Closed-form bounds for a benzenoid C₃₄H₂₀ hydrocarbon of eight rings in the Hubbard model

The molecule is C₃₄H₂₀, with the SMILES c1ccc2c(c1)ccc1ccc3cc4ccc5ccc6ccc7ccccc7c6c5c4cc3c12. Its 34 carbons, numbered in that order, have one π orbital each, and the 41 bonds are 1–2–3–4–5–6, 7–8–…–34, 1–6, 4–34, 5–7, 9–34, 12–33, 14–31, 17–30, 20–29 and 23–28. The Hamiltonian is H = −t Σ hᵢⱼ + U Σ nᵢ↑nᵢ↓, where hᵢⱼ = Σσ (c†ᵢσ cⱼσ + h.c.) hops along a bond. Here t = 1 and U = 8, so energies are in units of t.

We bracket E₀, the lowest energy of this finite lattice model with 34 π electrons, from the bond graph and its spectrum. Working figures are rounded, while bounds come from interval arithmetic.

Bounds are rounded outwards (lower ones down, upper ones up), and working figures to the nearest. Gaps and percentages come from the printed bounds.

The graph is bipartite, with the 17 atoms 1, 3, 5, 8, 10, 12, 14, 16, 18, 20, 22, 24, 26, 28, 30, 32 and 34 on one sublattice and 17 on the other, so by Lieb's theorem the ground state has spin 0. Its adjacency matrix A has no zero eigenvalues, and the eigenvalues are ±x, where y = x² solves y¹⁷ − 41y¹⁶ + 758y¹⁵ − … − 2401 = 0. So x = 2.58863, 2.47219, 2.25049, 2.04737, 1.84393, 1.65480, 1.50710, 1.46317, 1.37192, 1.25917, 1.16589, 1.11503, 0.88105, 0.75731, 0.64556, 0.60384 and 0.42282. Dropping the repulsion gives E₀ ≥ −2Σx ≥ −48.101.

Langer and Mattis's bound splits H − 68 by spin, into two copies of Tσ + 2Σsᵢ(nᵢσ − ½), where Tσ is one spin's hopping and sᵢ = 2nᵢ,−σ − 1 = ±1 is conserved. With s the diagonal matrix of those signs, each is at least −½tr√(A² + 4 − 2(As + sA)). Changing sign on one sublattice reverses only the last term, so by concavity it can be dropped:
E₀ ≥ 68 − tr√(A² + 4) ≈ 68 − 2(3.2712 + 3.1799 + 3.0108 + 2.8621 + 2.7203 + 2.5958 + 2.5043 + 2.4781 + 2.4253 + 2.3634 + 2.3150 + 2.2898 + 2.1855 + 2.1386 + 2.1016 + 2.0892 + 2.0442) = −17.1502, and the certified bound is E₀ ≥ −17.151.

Counting closed walks avoids the eigenvalues. From tr A² = 82, Jensen's inequality gives E₀ ≥ 68 − 34√(41/17 + 4) ≥ −18.093. The graph has 41 bonds, 62 two-bond paths, 95 three-bond paths, 14 three-armed stars and eight 6-cycles, so tr A⁴ = 2×41 + 4×62 = 330 and tr A⁶ = 2×41 + 12×62 + 6×95 + 12×14 + 12×8 = 1660. The Gauss rule with these moments of y = x² has nodes at the roots of 1124y² − 7345y + 6805, 1.1176 and 5.4171, with weights 23.7660 and 10.2340. It can only overestimate √(y + 4), whose fourth derivative is negative, so E₀ ≥ −17.170, which recovers 98% of the 0.942 that Jensen lost.

For upper bounds, let the two spins fill the negative levels of −A with opposite staggered potentials ±Δ. At Δ = 3.7, with ω = √(x² + Δ²), each eigenvalue ±x contributes −x²/ω to the hopping energy and Δ/ω to the total staggered moment.

x | eigenvalues | ω | x²/ω | Δ/ω
2.58863 | 2 | 4.51564 | 1.48395 | 0.81937
2.47219 | 2 | 4.44991 | 1.37345 | 0.83148
2.25049 | 2 | 4.33067 | 1.16950 | 0.85437
2.04737 | 2 | 4.22868 | 0.99126 | 0.87498
1.84393 | 2 | 4.13401 | 0.82246 | 0.89501
1.65480 | 2 | 4.05319 | 0.67561 | 0.91286
1.50710 | 2 | 3.99517 | 0.56852 | 0.92612
1.46317 | 2 | 3.97880 | 0.53807 | 0.92993
1.37192 | 2 | 3.94616 | 0.47696 | 0.93762
1.25917 | 2 | 3.90839 | 0.40567 | 0.94668
1.16589 | 2 | 3.87934 | 0.35039 | 0.95377
1.11503 | 2 | 3.86436 | 0.32173 | 0.95747
0.88105 | 2 | 3.80345 | 0.20409 | 0.97280
0.75731 | 2 | 3.77671 | 0.15186 | 0.97969
0.64556 | 2 | 3.75590 | 0.11096 | 0.98512
0.60384 | 2 | 3.74895 | 0.09726 | 0.98694
0.42282 | 2 | 3.72408 | 0.04801 | 0.99353

The hopping energy is −19.57950, and the moment per atom is m = 0.926926. Each atom's double occupancy is (1 − mᵢ²)/4, and uneven moments only lower the total, so this spin-density wave's repulsion is at most 68(1 − m²) ≈ 9.57496, and E₀ ≤ −10.004. A self-consistent unrestricted determinant reaches −10.017, with |n↑ − n↓| = 0.94 (1, 2, 3, 6, 7, 8, 10, 11, 13, 15, 16, 18, 19, 21, 22, 24, 25, 26, 27, 32) and 0.91 (4, 5, 9, 12, 14, 17, 20, 23, 28, 29, 30, 31, 33, 34) on the atoms in brackets.

A product of singlets puts the six-electron ground state on the hexagons {1, 2, 3, 4, 5, 6}, {9, 10, 11, 12, 33, 34}, {17, 18, 19, 20, 29, 30} and {23, 24, 25, 26, 27, 28} (at most −2.0481 each) and the two-electron one on 7–8, 13–14, 15–16, 21–22 and 31–32 (4 − √20 = −0.47214 each). The other 12 bonds average to zero, so E₀ ≤ −10.553.

With the product of singlets, −17.151 ≤ E₀ ≤ −10.553, a gap of 63% of that state's binding energy from separate atoms. Redoing the closed-form constructions at other U, with Δ retuned (to 0, the free determinant, for U ≤ 2), gives:

U | E₀ ≥ | ≤ spin-density wave | ≤ product of singlets | gap to the best of these
0.5 | −44.092 | −43.850 | −37.928 | 0.55%
1 | −40.546 | −39.600 | −34.212 | 2.4%
2 | −34.653 | −31.100 | −27.817 | 11%
4 | −26.332 | −18.773 | −18.816 | 40%
16 | −9.690 | −5.092 | −5.472 | 77%